Lowest level of an undecomino with repulsive, free and hard walls

A B · · ·
C D E F ·
G H I J K

In the union of these 11 unit squares, a particle has the energy ∫|∇ψ|² + ∮αψ², so that ∂ψ/∂n + αψ = 0 on the boundary. Here α = ∞ (hard, ψ = 0) along the left of ACG and the right of K; α = 0 (free, or Neumann) along the bottom of GHIJK, the top of AB and the top of EF; and α = 2 on every other wall. Bound the lowest eigenvalue λ, in the continuum. Where is the coarse lower bound's slack?

Bounds are rounded outwards (lower ones down, upper ones up). Gaps come from the printed bounds.

Along a straight run of squares, the energy per unit probability is at least the lowest level of an interval with the same length and end coefficients.

direction | runs | length | α at the ends | level ≥
along x | AB | 2 | 2, ∞ | 1.651
along x | CDEF | 4 | 2, ∞ | 0.491
along x | GHIJK | 5 | ∞, ∞ | 0.394
along y | ACG, BDH | 3 | 0, 0 | 0
along y | EI, FJ | 2 | 0, 0 | 0
along y | K | 1 | 0, 2 | 1.159

No square's two runs are cheaper than G's, so slicing gives λ ≥ 0.394.

From above, try a piecewise bilinear ψ with these corner values:

 0  5  2  ·  ·  ·
 0  7  9 15  6  ·
 0 10 16 16  7  0
 0 11 18 17 10  0

Summed over A to K, ∫|∇ψ|² = (226 + 148 + 456 + 262 + 186 + 492 + 664 + 268 + 16 + 412 + 456)/6 = 1793/3 and ∫ψ² = (436 + 1258 + 876 + 4096 + 7140 + 4602 + 1324 + 6940 + 10108 + 5830 + 876)/36 = 21743/18. The integral of ψ² is 93 where α = 2. So λ ≤ 14106/21743 ≤ 0.6488.

Hersch's method gives each shared edge its own number p, and adds p∫ψ² over that edge to the energy on one side and −p∫ψ² on the other, which changes nothing in total. Each square then separates into intervals with these Robin coefficients at their ends (α at walls), and λ is at least the lowest square's level. The table gives each interval's two coefficients and its ground state, with rounded constants and coordinates measured within the square, and adds up the exact levels, each rounded down.

square | x ends: ground state | y ends: ground state | level ≥
A | (∞, −0.66): sin(0.976x) | (−0.35, 0): cosh(0.628(1−y)) | 0.953 − 0.395 = 0.558
B | (0.66, 2): cos(1.40x − 0.44) | (−0.98, 0): cosh(1.18(1−y)) | 1.961 − 1.400 = 0.561
C | (∞, −0.8): sin(0.759x) | (−0.26, 0.35): sinh(0.0312(1−y) + 0.089) | 0.576 − 0.001 = 0.575
D | (0.8, −0.43): sin(0.152x + 0.19) | (−0.14, 0.98): cos(0.738y + 0.19) | 0.023 + 0.544 = 0.567
E | (0.43, 0.29): cos(0.822x − 0.48) | (−0.11, 0): cosh(0.338(1−y)) | 0.674 − 0.115 = 0.559
F | (−0.29, 2): sin(0.841(1−x) + 0.40) | (−0.14, 0): cosh(0.383(1−y)) | 0.706 − 0.147 = 0.559
G | (∞, −0.89): sin(0.568x) | (0, 0.26): cos(0.489y) | 0.322 + 0.238 = 0.560
H | (0.89, −0.19): cos(0.654x − 0.94) | (0, 0.14): cos(0.366y) | 0.428 + 0.133 = 0.561
I | (0.19, 0.29): cos(0.678x − 0.27) | (0, 0.11): cos(0.326y) | 0.459 + 0.106 = 0.565
J | (−0.29, 1.19): sin(0.651(1−x) + 0.50) | (0, 0.14): cos(0.366y) | 0.423 + 0.133 = 0.556
K | (−1.19, ∞): sinh(0.769(1−x)) | (0, 2): cos(1.08y) | −0.593 + 1.159 = 0.566

Hence λ ≥ 0.556, set by J. Subdividing tightens this. Each row below uses the optimal p on its grid for the lower bound, and Rayleigh–Ritz with piecewise biquadratic functions for the upper one. Graded parts grow as 1:3:5:… from both ends.

parts per side | numbers p | functions | lower | upper | gap/upper | time
1 | 14 | 51 | 0.562 | 0.591 | 4.9% | 8 ms
2 equal | 72 | 191 | 0.573 | 0.586 | 2.2% | 20 ms
4 graded | 320 | 735 | 0.5801 | 0.5837 | 0.62% | 40 ms
8 graded | 1344 | 2879 | 0.58236 | 0.58331 | 0.16% | 0.1 s
16 graded | 5504 | 11391 | 0.58300 | 0.58325 | 0.043% | 0.6 s

With undivided squares, the best p makes all 11 levels equal, and their Lagrange multipliers act as probabilities. On the best trial state the 11 inequalities have a total slack of 0.58325 − 0.562 ≈ 0.021. The shares, uncertified, are:

square | multiplier | trial probability | slack
I | 22.2% | 22.7% | 0.4%
E | 19.2% | 18.2% | 27.0%
H | 15.3% | 15.4% | 0.6%
J | 12.7% | 13.0% | 6.8%
F | 10.7% | 10.4% | 0.5%
D | 10.0% | 10.1% | 15.5%
G | 2.8% | 2.9% | 0.2%
B | 2.6% | 2.8% | 40.2%
C | 1.8% | 1.9% | 0.3%
K | 1.7% | 1.7% | 7.9%
A | 1.0% | 0.9% | 0.6%